Ground-state bootstrap of coupled anharmonic modes

On the whole of ℝ³, with ħ = 1, H = 0.5p_x² + 0.5p_y² + 0.125p_z² + V and
  V = 0.5x² + 0.5x⁴ + y² + 0.25y⁴ − 0.5z² + 0.5z⁴ + 0.25x²y² + 0.1x²yz + 0.5xz³.
Bound the ground energy E₀ on both sides.

Bounds, including derived ones, are rounded outwards (lower ones down, upper ones up). Widths and growth factors come from the printed numbers, and keep two significant digits.

The ground state is invariant under (x, y, z) → (−x, −y, −z). The partial derivatives of V are
  V_x = 2x³ + 0.5xy² + 0.2xyz + 0.5z³ + x
  V_y = 0.5x²y + 0.1x²z + y³ + 2y
  V_z = 0.1x²y + 1.5xz² + 2z³ − z
Stationarity, ⟨[H, O]⟩ = 0, gives
  O = xp_x: ⟨p_x²⟩ = 2⟨x⁴⟩ + 0.5⟨x²y²⟩ + 0.2⟨x²yz⟩ + 0.5⟨xz³⟩ + ⟨x²⟩
  O = yp_y: ⟨p_y²⟩ = 0.5⟨x²y²⟩ + 0.1⟨x²yz⟩ + ⟨y⁴⟩ + 2⟨y²⟩
  O = zp_z: ⟨p_z²⟩ = 0.4⟨x²yz⟩ + 6⟨xz³⟩ + 8⟨z⁴⟩ − 4⟨z²⟩
  O = xp_y − yp_x: −1.5⟨x³y⟩ + 0.1⟨x³z⟩ + 0.5⟨xy³⟩ − 0.2⟨xy²z⟩ − 0.5⟨yz³⟩ + ⟨xy⟩ = 0
  O = 0.25xp_z − zp_x: 0.025⟨x³y⟩ − 2⟨x³z⟩ + 0.375⟨x²z²⟩ − 0.5⟨xy²z⟩ − 0.2⟨xyz²⟩ + 0.5⟨xz³⟩ − 0.5⟨z⁴⟩ − 1.25⟨xz⟩ = 0
So E₀ = ⟨ε⟩, with ε = 1.5x⁴ + 0.75x²y² + 0.3x²yz + 1.5xz³ + 0.75y⁴ + 1.5z⁴ + x² + 2y² − z².

Every state has ⟨O†O⟩ ≥ 0, and the ground state also has ⟨O†[H, O]⟩ ≥ 0, as O cannot lower its energy. For O = ∂_x + W, with a polynomial W, these are ⟨P⟩ ≥ 0 and ⟨N⟩ ≥ 0, where
  P = xV_x + W² − W_x, N = ½V_xx − 2WV_x + 0.5W_x² + 0.5W_y² + 0.125W_z², and likewise in the other variables, with their own ⟨p²⟩ from above as the first term of P.

From below:
  O = ∂_x + 1.3x + 0.2z: P₁ = 2x⁴ + 0.5x²y² + 0.2x²yz + 0.5xz³ + 2.69x² + 0.52xz + 0.04z² − 1.3
  O = ∂_y + 1.6y: P₂ = 0.5x²y² + 0.1x²yz + y⁴ + 4.56y² − 1.6
  O = ∂_z + 0.2x + 0.7z: P₃ = 0.4x²yz + 6xz³ + 8z⁴ + 0.04x² + 0.28xz − 3.51z² − 0.7
  ε − 0.5P₁ − 0.5P₂ − 0.125P₃ = 0.5x⁴ + 0.25x²y² + 0.1x²yz + 0.5xz³ + 0.25y⁴ + 0.5z⁴ − 0.35x² − 0.295xz − 0.28y² − 0.58125z² + 1.5375
This equals 1.2 + vᵀGv, where the positive pivots of G's Gaussian elimination show that it is a sum of squares:
  v = (z², y², xz, xy, x², 1), G = [0.5, 0, 0.25, 0, −0.09, −0.290625; 0, 0.25, 0, 0, 0.08, −0.14; 0.25, 0, 0.18, 0.05, 0, −0.1475; 0, 0, 0.05, 0.09, 0, 0; −0.09, 0.08, 0, 0, 0.5, −0.175; −0.290625, −0.14, −0.1475, 0, −0.175, 0.3375], pivots ≈ 0.50, 0.25, 0.055, 0.045, 0.38, 0.0066
Hence E₀ ≥ 1.2.

From above:
  O = ∂_x + 2.2x − 0.15z: N₄ = −8.8x⁴ + 0.6x³z − 2.2x²y² − 0.88x²yz + 0.15xy²z + 0.06xyz² − 2.2xz³ + 0.15z⁴ − 1.4x² + 0.3xz + 0.25y² + 0.1yz + 2.9228125
  O = ∂_y + 1.8y − 0.01z: N₅ = −1.8x²y² − 0.35x²yz + 0.002x²z² − 3.6y⁴ + 0.02y³z + 0.25x² − 5.7y² + 0.04yz + 2.6200125
  O = ∂_z − 0.15x − 0.01y + 4z: N₆ = 0.03x³y + 0.002x²y² − 0.8x²yz + 0.45x²z² + 0.03xyz² − 11.4xz³ + 0.04yz³ − 16z⁴ + 1.2xz − 0.02yz + 11z² + 1.5113
  −ε − 0.262N₄ − 0.298N₅ − 0.105N₆ = 0.8056x⁴ − 0.00315x³y − 0.1572x³z + 0.36259x²y² + 0.11886x²yz − 0.047846x²z² − 0.0393xy²z − 0.01887xyz² + 0.2734xz³ + 0.3228y⁴ − 0.00596y³z − 0.0042yz³ + 0.1407z⁴ − 0.7077x² − 0.2046xz − 0.3669y² − 0.03602yz − 0.155z² − 1.7052271
This equals −2.03 + vᵀGv:
  v = (z², yz, y², xz, xy, x², 1), G = [0.1407, −0.0021, −0.016, 0.1367, −0.001, −0.1, −0.0775; −0.0021, 0.032, −0.00298, −0.008435, −0.024, 0.051, −0.01801; −0.016, −0.00298, 0.3228, 0.00435, 0, 0.16, −0.18345; 0.1367, −0.008435, 0.00435, 0.152154, 0.00843, −0.0786, −0.1023; −0.001, −0.024, 0, 0.00843, 0.04259, −0.001575, 0; −0.1, 0.051, 0.16, −0.0786, −0.001575, 0.8056, −0.35385; −0.0775, −0.01801, −0.18345, −0.1023, 0, −0.35385, 0.3247729], pivots ≈ 0.14, 0.032, 0.32, 0.017, 0.023, 0.52, 0.0064
Hence E₀ ≤ 2.03.

Give weight 1 to x, y and z and weight 2 to each momentum. Both conditions, for all O up to a total weight, and stationarity, for products of two such O, form a semidefinite program in the moments. Its least and greatest ⟨H⟩ bound E₀, and its duals are checked exactly. The width between the bounds is relative to the zero-point energy, E₀ − min V ≈ 1.71.

constraints | free moments | lower | upper | width | seconds
⟨V⟩ with position moments only | 21 | −0.1463 | none | — | 0.02
weight 2, without ⟨O†[H, O]⟩ ≥ 0 | 18 | 1.24 | none | — | 0.03
weight 2 (13 operators) | 18 | 1.24 | 1.92 | 0.40 | 0.05
weight 3 (32 operators) | 52 | 1.5577 | 1.618 | 0.035 | 0.3
weight 4 (71 operators) | 109 | 1.563080 | 1.5659 | 0.0016 | 3
weight 5 (140 operators) | 225 | 1.56312651 | 1.563141 | 8.5×10⁻⁶ | 50

Trial states give E₀ ≤ 1.575 (Hartree product) and E₀ ≤ 1.56312699 (24 oscillator states a variable). The bootstrap's upper bound passes the first at weight 4.

With constraints left out at weight 4, each bound's distance from the opposite end of the best interval, [1.56312651, 1.56312699], grows by the factor in brackets:

restriction | lower | upper
momenta appear in no product | 1.5542 (×190) | 1.89 (×120)
no O above weight 2 mixes variables | 1.5557 (×160) | 1.589 (×9.3)
⟨O†[H, O]⟩ ≥ 0 only to weight 3, stationarity kept | 1.5577 (×120) | 1.618 (×20)
⟨O†O⟩ only to weight 3 | 1.5584 (×100) | 1.594 (×11)
no O of weight 4 acts on z | 1.5586 (×96) | 1.606 (×15)

The same constraints bound other means. The further columns are uncertified.

mean of | certified at weight 4 | a loose optimum at weight 2, without ⟨O†[H, O]⟩ ≥ 0 | Hartree product state
x² | [0.30544, 0.30591] | 0.3953 | 0.30
y² | [0.28974, 0.28979] | 0.32 | 0.29
z² | [0.3549, 0.3633] | 0.70 | 0.33
xy | [0.000772, 0.000816] | 0.0021 | 0 within 10⁻⁴
yz | [−0.00323, −0.00309] | −0.010 | 0 within 10⁻⁴
xz | [−0.0462, −0.0449] | −0.11 | 0 within 10⁻⁴
x⁴ | [0.26016, 0.26072] | 0.1612 | 0.25
p_x² | [0.84443, 0.84472] | 0.66 | 0.84

The loose optimum has ⟨x⁴⟩/⟨x²⟩² = 1.03, while the true ratio is in [2.780, 2.795]. O = −0.04x + z has zero mean, ⟨O[H, O]⟩ ≤ 0.1259 and ⟨O²⟩ ≥ 0.3589, so E₁ − E₀ ≤ 0.351 (diagonalization gives 0.333). The variance of x is at least 0.305, so the dipole sum rule makes its polarizability at least 4 × 0.305² ≥ 0.372.